Excited levels of a sum of inverse powers, bounded by tangent power laws

In the continuum in three dimensions, H = −∇² + V(r) (ħ = 1, mass ½), with V(r) = −1/√r − 0.5/r. A level (n,ℓ) has n radial nodes and angular momentum ℓ. Bound (0,5), (1,4), (3,1), (0,6), (1,5), (3,4), (2,8), (0,12) and (0,20), with errors relative to each level's binding energy.

Bounds are rounded outwards (lower ones down, upper ones up). Errors and gaps come from the printed numbers.

Here V′ = 0.5/r² + 0.5/r^(3/2) is positive, and V″ = −1/r³ − 0.75/r^(5/2). If V is a convex function of h(r), each tangent c + a h lies below V and bounds every level from below, by min–max. Concavity gives upper bounds. Any contact radius t is valid. The tables round the best t, and give the tangent's a and c, the level in the potential a h, and the bound that results. Errors are measured from the middle of the node count's intervals, in the last table.

For h = −1/r, rV″ + 2V′ = 0.25/r^(3/2) is positive, so V is convex in h. Then a = 0.5 + 0.5√t and c = −0.5/√t. The Coulomb levels give E ≥ c − 0.25a²/N², with N = n + ℓ + 1. This is best where t³V′ = 0.5(t + t^(3/2)) equals 2N².
level | N | t | a | c | level of a h | lower | error
(0,5) | 6 | 24 | 2.9495 | −0.10206 | −0.06041 | −0.1625 | 1.2%
(1,4) | 6 | 24 | 2.9495 | −0.10206 | −0.06041 | −0.1625 | 3.7%
(3,1) | 5 | 18.8 | 2.668 | −0.1153 | −0.0712 | −0.187 | 12%
(0,6) | 7 | 30 | 3.238613 | −0.0912871 | −0.0535133 | −0.1449 | 1.1%
(1,5) | 7 | 30 | 3.238613 | −0.0912871 | −0.0535133 | −0.1449 | 3.3%
(3,4) | 8 | 36 | 3.500 | −0.08333 | −0.04785 | −0.1312 | 6.9%
(2,8) | 11 | 57 | 4.275 | −0.06623 | −0.03776 | −0.1040 | 3.5%
(0,12) | 13 | 71 | 4.7131 | −0.059339 | −0.032860 | −0.09220 | 0.56%
(0,20) | 21 | 138 | 6.37367 | −0.042563 | −0.023029 | −0.06560 | 0.36%

For h = r², rV″ − V′ = −1.5/r² − 1.25/r^(3/2) is negative, so V is concave in h. Then a = 0.25/t³ + 0.25/t^(5/2) and c = −0.75/t − 1.25/√t. The oscillator gives E ≤ c + M√a, with M = 4n + 2ℓ + 3. This is best where t³V′ = 0.5(t + t^(3/2)) equals 0.5M².
level | M | t | a | c | level of a h | upper | error
(0,5) | 13 | 27 | 0.000078699 | −0.26834 | 0.11533 | −0.1530 | 4.7%
(1,4) | 15 | 33 | 0.00004692 | −0.2403 | 0.1027 | −0.137 | 13%
(3,1) | 17 | 40 | 0.00002861 | −0.2164 | 0.0909 | −0.125 | 25%
(0,6) | 15 | 33 | 0.000046919 | −0.24032 | 0.10275 | −0.1375 | 4.1%
(1,5) | 17 | 40 | 0.00002861 | −0.2164 | 0.0909 | −0.125 | 11%
(3,4) | 23 | 60 | 0.00001012 | −0.1739 | 0.0732 | −0.100 | 19%
(2,8) | 27 | 75 | 5.725×10⁻⁶ | −0.1543 | 0.0646 | −0.089 | 11%
(0,12) | 27 | 75 | 5.725×10⁻⁶ | −0.15434 | 0.06460 | −0.0897 | 2.2%
(0,20) | 43 | 143 | 1.10784×10⁻⁶ | −0.109775 | 0.045259 | −0.06451 | 1.3%

For h = −1/√r, rV″ + 3V′/2 = −0.25/r² is negative, so V is concave in h. Then a = 1/√t + 1 and c = 0.5/t. By scaling, E ≤ c + ε a^(4/3), where ε is a node-count bound for −∇² − 1/√r.
level | ε | t | a | c | level of a h | upper | error
(0,5) | −0.1413 | 25 | 1.20000 | 0.020000 | −0.180184 | −0.16018 | 0.23%
(1,4) | −0.13768 | 26 | 1.1961 | 0.01923 | −0.17481 | −0.1555 | 0.72%
(3,1) | −0.14401 | 24 | 1.2041 | 0.02083 | −0.18448 | −0.1636 | 2.4%
(0,6) | −0.12773 | 31 | 1.17961 | 0.016129 | −0.159200 | −0.14307 | 0.18%
(1,5) | −0.12493 | 32 | 1.176777 | 0.015625 | −0.155212 | −0.13958 | 0.53%
(3,4) | −0.11021 | 42 | 1.1543 | 0.01190 | −0.13345 | −0.1215 | 1.0%
(2,8) | −0.092239 | 61 | 1.12804 | 0.008197 | −0.108313 | −0.10011 | 0.41%
(0,12) | −0.084964 | 72 | 1.117851 | 0.0069444 | −0.0985705 | −0.091626 | 0.061%
(0,20) | −0.06185 | 139 | 1.084819 | 0.0035971 | −0.0689418 | −0.065344 | 0.029%

A validated node count gives the true levels. They are shown with the gap between the best bounds above, the uncertified mean radius, and the local power 1 + rV″/V′ there:
level | E between | envelope gap | ⟨r⟩ | power
(0,5) | −0.160546 and −0.160545 | 1.4% | 26.2 | −0.58
(1,4) | −0.15664 and −0.15663 | 4.5% | 29.7 | −0.58
(3,1) | −0.16762 and −0.16761 | 14% | 29.7 | −0.58
(0,6) | −0.143322 and −0.143321 | 1.3% | 32.2 | −0.57
(1,5) | −0.140325 and −0.140324 | 3.8% | 36.0 | −0.57
(3,4) | −0.12279 and −0.12278 | 7.9% | 50.2 | −0.56
(2,8) | −0.100527 and −0.100526 | 3.9% | 68.3 | −0.55
(0,12) | −0.0916822 and −0.0916821 | 0.63% | 74.0 | −0.55
(0,20) | −0.0653631 and −0.0653630 | 0.39% | 141 | −0.54

Of the eight steps between these levels in order of energy, the envelopes prove (3,1) < (0,5), (1,4) < (0,6), (1,5) < (3,4), (3,4) < (2,8), (2,8) < (0,12) and (0,12) < (0,20). Convexity in −1/r itself (Baumgartner–Grosse–Martin) puts (1,4) above (0,5) and (1,5) above (0,6), in fact by 0.0039 and 0.0030. Concavity in r² puts (1,4) below (0,6), in fact by 0.013.